One biased qubit and three modes with transverse, tilted and anisotropic coupling

With Pauli matrices X, Y, Z and untruncated oscillators a, b and c, in units of a's quantum,
H = 0.1X + 0.5Z + a†a + b†b + 1.5c†c + 0.4X(a + a†) + (0.8X + 0.4Z)(b + b†) + [(0.6X + 0.3iY)c† + h.c.].
Bound the ground energy E from below, by sums of squares and by constraints on the ground state's moments.

Bounds are rounded outwards (lower ones down, upper ones up). Gaps and percentages come from the printed numbers, unless stated otherwise.

H is real. A Ritz state with up to 12 quanta gives E ≤ −1.51857173, which is S ≈ 1.01 below the uncoupled level at −0.510. Dropping the squares A†A with A = 0.4X + a, A†A with A = 0.8X + 0.4Z + b and 1.5A†A with A = 0.4X + 0.2iY + c leaves −1.26 + 0.1X + 0.74Z, so E ≥ −2.0068, a gap of 0.48 S.

Any other squares A†A may be dropped too, if what remains acts on the qubit alone. Letting A combine a, a†, b, b†, c, c† and qubit operators of the same symmetry gives −1.6619, closing 71% of that gap. Further terms in A, the best pair first, with the runners-up in brackets:
Zb and Zb†: −1.5885, 86% closed (in their place, the pair with Zc would reach about −1.5936 and that with iYb −1.6034).
iYb and iYb†: −1.5486, 94% closed (in their place, the pair with Xc would reach about −1.5716 and that with iYc −1.5730).
Zc and Zc†: −1.5416, 95% closed (in their place, the pair with Xb would reach about −1.5423 and that with iYc −1.5436).
Xb and Xb†: −1.5316, 97% closed (in their place, the pair with iYc would reach about −1.5325 and that with Xc −1.5396).
Xa and Xa†: −1.5278, 98% closed (in their place, the pair with Za would reach about −1.5287 and that with iYc −1.5293).

Pruned and rounded, such a certificate is H = R + Σ Qᵢⱼvᵢ†vⱼ, with Q positive semidefinite and given by its lower triangle:
v = (1, X, iY, Z, a, a†, c, c†, Zb, Zb†),
Q = [0.169; −0.005, 0.501; 0.288, −0.264, 0.792; −0.014, −0.047, 0.055, 0.025; 0.005, 0.354, −0.076, 0.019, 0.983; −0.005, 0.046, −0.076, −0.019, 0, 0.017; 0.039, 0.487, 0.112, 0.028, −0.028, −0.029, 1.441; −0.039, 0.113, −0.188, −0.028, 0.029, 0.028, 0, 0.059; 0.401, −0.041, 0.701, −0.03, 0.025, −0.014, 0.039, −0.101, 0.958; −0.001, −0.041, 0.099, 0.03, 0.014, −0.025, 0.101, −0.039, 0, 0.042].
Expanding reproduces H's terms with oscillators, for example:
Xa: 0.354 + 0.046 = 0.4
Xb: 0.701 + 0.099 = 0.8
Zb: 0.401 − 0.001 = 0.4
Xc: 0.487 + 0.113 = 0.6
iYc: −0.112 − 0.188 = −0.3
a†a: 0.983 + 0.017 = 1
b†b: 0.958 + 0.042 = 1
c†c: 1.441 + 0.059 = 1.5
a: 0.005 − 0.005 = 0
b: −0.03 + 0.03 = 0
What remains is R = −1.605, so E ≥ −1.605. This short version closes 82% of the first gap.

Allowing every A that is linear in the oscillators is the same as minimizing ⟨H⟩ over moments of degree 2 with all ⟨A†A⟩ ≥ 0, and gives −1.5255. An eigenstate also has ⟨[H, O]⟩ = 0, which that optimum violates. Of the most violated cases, these four gain most, with shares from unrounded bounds:
[H, Zb] = −0.4 − 0.8iY − 0.2iYb − Zb − 0.8i(Yab + Ya†b) − 1.6i(Yb² + Yb†b) + 0.6(Xbc − Xc†b) − 1.2i(Ybc + Yc†b) has the mean 0.081. Imposed alone, it closes 14% of what is left.
[H, Zc] = −0.3X − 0.6iY − 0.2iYc − 1.5Zc − 0.8i(Yac + Ya†c) − 1.6i(Ybc + Yb†c) + 0.6(Xc² − Xc†c) − 1.2i(Yc² + Yc†c) has the mean 0.047. Imposed alone, it closes 4.9% of what is left.
[H, Za] = −0.4iY − 0.2iYa − Za − 0.8i(Ya² + Ya†a) − 1.6i(Yab + Yb†a) + 0.6(Xac − Xc†a) − 1.2i(Yac + Yc†a) has the mean 0.040. Imposed alone, it closes 4.1% of what is left.
[H, iYb] = 0.4X − 0.8Z + Xb − iYb − 0.2Zb − 0.8(Zab + Za†b − Xb² − Xb†b) − 1.6(Zb² + Zb†b) − 1.2(Zbc + Zc†b) has the mean 0.082. Imposed alone, it closes 3.6% of what is left.
A ground state has ⟨O†[H, O]⟩ ≥ 0 as well, since O cannot lower its energy. The cases that limit the fourth moments are
O = a²: ⟨0.8Xa†²a + 2a†²a²⟩ ≤ 0.
O = ab: ⟨0.8Xa†b†a + 0.4(Za†b†a + Xa†b†b) + 2a†b†ab⟩ ≤ 0.
O = ac: ⟨0.6Xa†c†a + 0.3iYa†c†a + 0.4Xa†c†c + 2.5a†c†ac⟩ ≤ 0.
O = b²: ⟨1.6Xb†²b + 0.8Zb†²b + 2b†²b²⟩ ≤ 0.
O = bc: ⟨0.6Xb†c†b + 0.3iYb†c†b + 0.8Xb†c†c + 0.4Zb†c†c + 2.5b†c†bc⟩ ≤ 0.
O = c²: ⟨1.2Xc†²c + 0.6iYc†²c + 3c†²c²⟩ ≤ 0.

In the table O runs over the products whose commutator fits the degree, and ⟨Oᵢ†[H, Oⱼ]⟩ is a positive matrix.
constraints | moments | lower bound | gap/S | time
degree 2: squares | 59 | −1.5255 | 0.0069 | 10 ms
and [H, O] | 59 | −1.5208 | 0.0022 | 10 ms
and O†[H, O] | 59 | −1.5208 | 0.0022 | 20 ms
degree 4: squares alone | 429 | −1.5255 | 0.0069 | 0.3 s
and O†[H, O] for O = a², ab, ac, b², bc, c² | 429 | −1.51942 | 8.4e-4 | 0.3 s
and [H, O] | 429 | −1.51884 | 2.7e-4 | 0.4 s
and O†[H, O] | 429 | −1.51857196 | 2.3e-7 | 0.8 s
Squares of degree 4 alone gain nothing, as their quartic terms cannot cancel. The solver's residuals are bounded with the ground state's ‖aᵏψ‖ ≤ 0.4ᵏ, ‖bᵏψ‖ ≤ 1.2ᵏ and ‖cᵏψ‖ ≤ 0.6ᵏ, which follow from taking those powers for O. Maximizing ⟨H⟩ under the last row's constraints gives E ≤ −1.5185662 with no trial state.

With ⟨H⟩ held below the Ritz bound, the sixth row encloses these moments of the equal mixture of ground states:
moment | first row's optimum (uncertified) | proved
⟨X⟩ | −0.698 | [−0.758, −0.752]
⟨Z⟩ | −0.537 | [−0.545, −0.543]
⟨Xa⟩ | −0.289 | [−0.2848, −0.2842]
⟨Xb⟩ | −0.702 | [−0.699, −0.696]
⟨Zb⟩ | −0.415 | [−0.428, −0.425]
⟨Xc⟩ | −0.338 | [−0.3311, −0.3308]
⟨iYc⟩ | 0.125 | [0.1192, 0.1200]
⟨a²⟩ | 0.116 | [0.1137, 0.1140]
⟨a†a⟩ | 0.102 | [0.1010, 0.1017]